The magnetization curve of the spin-(½, 1, 1) Heisenberg diamond chain with bonds between its nodes

Each cell n ∈ ℤ has spins aₙ, bₙ and cₙ of lengths ½, 1 and 1 (ħ = 1), and

H = H₀ − h Sᶻ_total, with H₀ = Σₙ [aₙ·bₙ + aₙ·cₙ + bₙ·aₙ₊₁ + cₙ·aₙ₊₁ + 0.25 bₙ·cₙ + aₙ·aₙ₊₁].

Bound M, the ground state's Sᶻ per cell, for h ≥ 0.

Bounds on energies, M and h are rounded outwards (lower ones down, upper ones up). Widths come from the printed bounds.

Let e(h) be the ground-state energy per cell. At h = 2.5, the translates of

K = 0.85 a₁·b₁ + 0.15 a₂·b₂ + a₁·c₁ + b₁·a₂ + c₁·a₂ + 0.25 b₁·c₁ + a₁·a₂ − 1.4 aᶻ₁ − 1.1 aᶻ₂ − 2.55 bᶻ₁ + 0.05 bᶻ₂ − 2.5 cᶻ₁

add up to H. The lowest sectors of K begin at −5.792 for total Sᶻ = 0 (26 states), −5.826 for 1 (22), −5.834 for 2 (13) and −5.669 for 3 (5). So e(2.5) ≥ −5.834.

Below, L ≤ e comes in the same way from clusters of up to seven spins, with the best added operator that cancels between translates. These are separate certificates, which are not printed, and L(2.5) = −5.7789 improves on the bound from K. A matrix-product state with ⟨H₀⟩ ≤ ε and magnetization m (both rounded safely) gives e ≤ U = ε − hm, rounded up. Reversing all spins shows that M ≥ 0 for h > 0. A ground state at h is a trial state at h′, so (h′ − h)M ≤ U(h) − L(h′), and the best h′ on each side gives the last column. A cluster certificate proves M = 2.5 for h > 6.001.

h | ε | m | U | L | proved M
0 | −2.0267 | 1.5 | −2.0267 | −2.0281 | within ±1.51
0.5 | −2.02679 | 1.5 | −2.77679 | −2.7773 | 1.4973 to 1.5009
1 | −2.02679 | 1.5 | −3.52679 | −3.52741 | 1.4989 to 1.5014
1.5 | −2.02679 | 1.5 | −4.27679 | −4.27763 | 1.4994 to 1.5022
2 | −2.0267 | 1.5 | −5.0267 | −5.0281 | 1.4996 to 1.5044
2.5 | −2.0267 | 1.5 | −5.7767 | −5.7789 | 1.499 to 1.511
3 | −2.0267 | 1.5 | −6.5267 | −6.5318 | 1.49 to 1.75
3.5 | −0.9666 | 1.8223 | −7.3446 | −7.397 | 1.62 to 1.99
4 | −0.4723 | 1.9552 | −8.2931 | −8.341 | 1.79 to 2.06
4.5 | −0.2882 | 2 | −9.2882 | −9.331 | 1.89 to 2.13
5 | 0.0487 | 2.0701 | −10.3018 | −10.35 | 1.96 to 2.20
5.5 | 0.618 | 2.1782 | −11.3621 | −11.417 | 2.03 to 2.28
6 | 2.50001 | 2.5 | −12.49999 | −12.50001 | 2.16 to 2.5
6.5 | 2.5 | 2.5 | −13.75 | −13.75 | 2.5

The trial energy −2.02679 − 1.5h exceeds L(0) by at most 0.00131 and L(3) by at most 0.00501, so 1.5 − 0.00131/h ≤ M ≤ 1.5 + 0.00501/(3 − h) in between. For 0.75 ≤ h ≤ 2.25, this keeps M within 1.4982 to 1.5067, where 3/2 is 3/5 of saturation. The trial state at h = 0.5 has, averaged over n, ⟨aᶻₙ⟩ = −0.371, ⟨bᶻₙ⟩ = 0.935, ⟨cᶻₙ⟩ = 0.935, ⟨aₙ·bₙ⟩ = −0.616, ⟨aₙ·cₙ⟩ = −0.616, ⟨bₙ·aₙ₊₁⟩ = −0.616, ⟨cₙ·aₙ₊₁⟩ = −0.616, ⟨bₙ·cₙ⟩ = 1.000 and ⟨aₙ·aₙ₊₁⟩ = 0.187.

At h = 1.5, the rows 0.5 and 2.5 give (−2.7773 + 4.27679)/1 ≤ M ≤ (−4.27679 + 5.7789)/1. That interval depends on the cluster (a run of sites in the order a₁, b₁, c₁, a₂, …) as follows. The row a₁…b₂ beats the −5.834 of K on the same cluster, because K has only simple weights and no other added operator.

best of up to three clusters of each length, by the sum of both L | L(0.5) | L(2.5) | M(1.5) | width, as a part of saturation | time
a₁…a₂ | −3.138 | −5.861 | 1.13 to 1.59 | 18% | 0.06 s
a₁…b₂ | −3.032 | −5.833 | 1.24 to 1.56 | 13% | 0.2 s
a₁…c₂ | −2.796 | −5.796 | 1.480 to 1.520 | 1.6% | 0.5 s
first table (up to 7 spins) | −2.7773 | −5.7789 | 1.4994 to 1.5022 | 0.11% | 2 s

The rounded table can't prove an exactly flat plateau, but it limits how wide one can be. A state of magnetization M has ⟨H₀⟩ ≥ L + hM for every row of the first table. To be a ground state it must lie at or below every trial energy, which is possible only between the fields listed here for chosen values of M.

M | ⟨H₀⟩ ≥ | lowest h | highest h
1/2 | −2.0281 | 0 | (−2.02679 + 2.0281)/(1.5 − 0.5) ≤ 0.01
3/2 | −2.0273 | 0 | (−0.9666 + 2.0273)/(1.8223 − 1.5) ≤ 3.30